Moment hierarchy for the spin-2 Heisenberg model on the breathing kagome lattice, J = (1, 0.8)

Spins 2 sit on the infinite breathing kagome lattice. Its 2D cell has three sites (A1 to A3), and A2(1,−1) is A2 shifted by (1,−1) cells. Each cell's six bonds form two symmetry classes:
class 1, J₁ = 1: A1–A2, A1–A3, A2–A3 (making triangles)
class 2, J₂ = 0.8: A1–A2(1,−1), A1–A3(0,−1), A2–A3(−1,0) (making triangles)
H = Σ J Sᵢ·Sⱼ counts each bond once, with ħ = 1. Bound the ground-state energy per site, e.

Bounds and proved ranges are rounded outwards (lower ends down, upper ends up), and a tiny safety margin can shift even round values. Gaps and percentages come from the printed numbers.

Let c₁, c₂ be the means of ⟨S·S⟩ over each class. Then e = c₁ + 0.8 c₂. Adding angular momenta shows 3c₂ ≥ −9 on a triangle (A1, A3(0,−1), A2(1,−1)) and 3c₁ ≥ −9 on a triangle (A1, A2, A3). Multiplying by 4/15 and 1/3 and summing gives e ≥ −5.4000.

Any state bounds e from above. These repeat a unit along the given cell vectors, perhaps with commuting or disjoint gates on top, so that interval arithmetic can evaluate them on the infinite lattice.
optimized unit | repeated by | e ≤
three unentangled spins | (1,0) (0,1) | −3.6 + 10⁻⁶
three spins with 6 commuting gates exp(−iθSᶻSᶻ), one a bond, in local axes | (1,0) (0,1) | −4.0695
two 6-site clusters | (2,−4) (1,0) | −4.0020
one 6-site cluster joined by two 2-site gates | (1,0) (1,−2) | −4.1096

The matrix ⟨P†Q⟩ over any list of operators is positive semidefinite in every state. A ground state averaged over symmetries keeps its energy, so entries can be equated under translations and 6 point operations, and many vanish or coincide by spin symmetries and time reversal. Optimizing over the remaining entries, or moments, is a semidefinite program, whose dual certificate is verified in interval arithmetic. The list is centred on A1, with 1 included, and reach is the sum of an operator's sites' distances from the centre, in bonds. For example, with A1, A2, A3(0,−1) as sites 0 to 2, the matrix's real part, summed over components, includes
P \ Q | S₀ | S₁ | S₂ | iS₀×S₁ | iS₀×S₂
S₀ | 6 | c₁ | c₂ | −c₁ | −c₂
S₁ | c₁ | 6 | ⟨S₁·S₂⟩ | c₁ | 0
S₂ | c₂ | ⟨S₁·S₂⟩ | 6 | 0 | c₂
iS₀×S₁ | −c₁ | c₁ | 0 | 36 − c₁ − ⟨(S₀·S₁)²⟩ | 6⟨S₁·S₂⟩ − Re⟨(S₀·S₁)(S₀·S₂)⟩
iS₀×S₂ | −c₂ | 0 | c₂ | 6⟨S₁·S₂⟩ − Re⟨(S₀·S₁)(S₀·S₂)⟩ | 36 − c₂ − ⟨(S₀·S₂)²⟩

rung | operators added (how many) | moments | e ≥ | relative gap to −4.1096 | uncertified c₁, c₂ | seconds
1 | Sᵢ to reach 1 (5) | 4 | −5.4001 | 31% | −3.00, −3.00 | <0.1
2 | Sᵢ to reach 5 (67) | 70 | −5.4001 | 31% | −3.00, −3.00 | <0.1
3 | Sᵢ·Sⱼ on bonds to reach 5 (34) | 139 | −5.4001 | 31% | −3.00, −3.00 | <0.1
4 | Sᵢ×Sⱼ on bonds to reach 6 (44) | 301 | −4.6856 | 14% | −2.65, −2.54 | 0.2
5 | rank-2 SᵢSⱼ on bonds to reach 5 (34) | 301 | −4.6856 | 14% | −2.65, −2.54 | 0.3
6 | products of spins two steps apart to reach 3 (60) | 770 | −4.6637 | 13% | −2.64, −2.52 | 0.8
7 | three-spin products to reach 3 (56) | 1399 | −4.4998 | 9.5% | −2.57, −2.41 | 2
8 | Sᵢ·Sⱼ on bonds to reach 8 (76); Sᵢ×Sⱼ on bonds to reach 14 (228); rank-2 SᵢSⱼ on bonds to reach 8 (76); products of spins two steps apart to reach 6 (264); three-spin products to reach 6 (168) | 6934 | −4.4927 | 9.3% | −2.56, −2.41 | 190
Rank 2 is the symmetric traceless part of the tensor product, and pairs two steps apart get all three products. Three-spin products live on connected triples, as Sᵢ(Sⱼ·Sₖ) and Sᵢ·(Sⱼ×Sₖ).

Starting from rung 7's −4.4998, each group of operators is either dropped or extended by one shell, and the extensions' gains were used to choose rung 8:
operators | e ≥ if dropped | next reach (how many) | moments | e ≥ if extended
Sᵢ | −4.5166 | 6 (95) | 1646 | −4.4998
Sᵢ·Sⱼ on bonds | −4.5328 | 6 (44) | 1441 | −4.4997
Sᵢ×Sⱼ on bonds | −4.5882 | 7 (64) | 1595 | −4.4969
rank-2 SᵢSⱼ on bonds | −4.4998 | 6 (44) | 1441 | −4.4998
products of spins two steps apart | −4.5093 | 4 (114) | 1746 | −4.4996
three-spin products | −4.6637 | 4 (88) | 1891 | −4.4995
Dropping three-spin products costs most, 0.1639 or 42% of that rung's gap. Of the extensions that were run, that of Sᵢ×Sⱼ on bonds gains most, 0.0029 or 0.74% of that rung's gap.

Rung 8 raises the −5.4000 worked out above to −4.4927, with a separate certificate that isn't printed. So −4.4927 ≤ e ≤ −4.1096, which is 0.5096 to 0.8927 below the unentangled state's −3.6. Minimizing and maximizing a mean under rung 7 and e ≤ −4.1096 bounds it too.
symmetry-averaged mean | rung 8, uncertified | best trial state | proved range
c₁ | −2.564 | −2.458 | −2.899 to −1.846
c₂ | −2.411 | −2.065 | −2.830 to −1.514
S·S on A1–A2(1,0) (2 steps) | 1.106 | not run | −2.141 to 3.930
S·S on A1–A1(0,1) (2 steps) | 0.852 | not run | −2.145 to 3.924
S·S on A1–A1(1,0) (3 steps) | −1.219 | not run | ≥ −4.827
S·S on A1–A2(−1,0) (3 steps) | 0.119 | not run | −2.489 to 2.518
S·S on A1–A1(1,1) (4 steps) | −0.381 | not run | not run

At other values of the spin S, rung 7 and a state with commuting gates, its repeating unit and angles chosen afresh for each row, give these bounds, beside the rung's uncertified means, all divided by S²:
S | e/S² ≥ | e/S² ≤ | relative gap | c₁ | c₂ | S·S on A1–A2(1,0)
1/2 | −1.6903 | −1.3639 | 24% | −0.95 | −0.92 | 0.12
1 | −1.3575 | −1.1341 | 20% | −0.80 | −0.70 | 0.24
3/2 | −1.2024 | −1.0564 | 14% | −0.69 | −0.64 | 0.24
5/2 | −1.0788 | −0.9939 | 8.5% | −0.61 | −0.58 | 0.25
3 | −1.0482 | −0.9782 | 7.2% | −0.59 | −0.57 | 0.25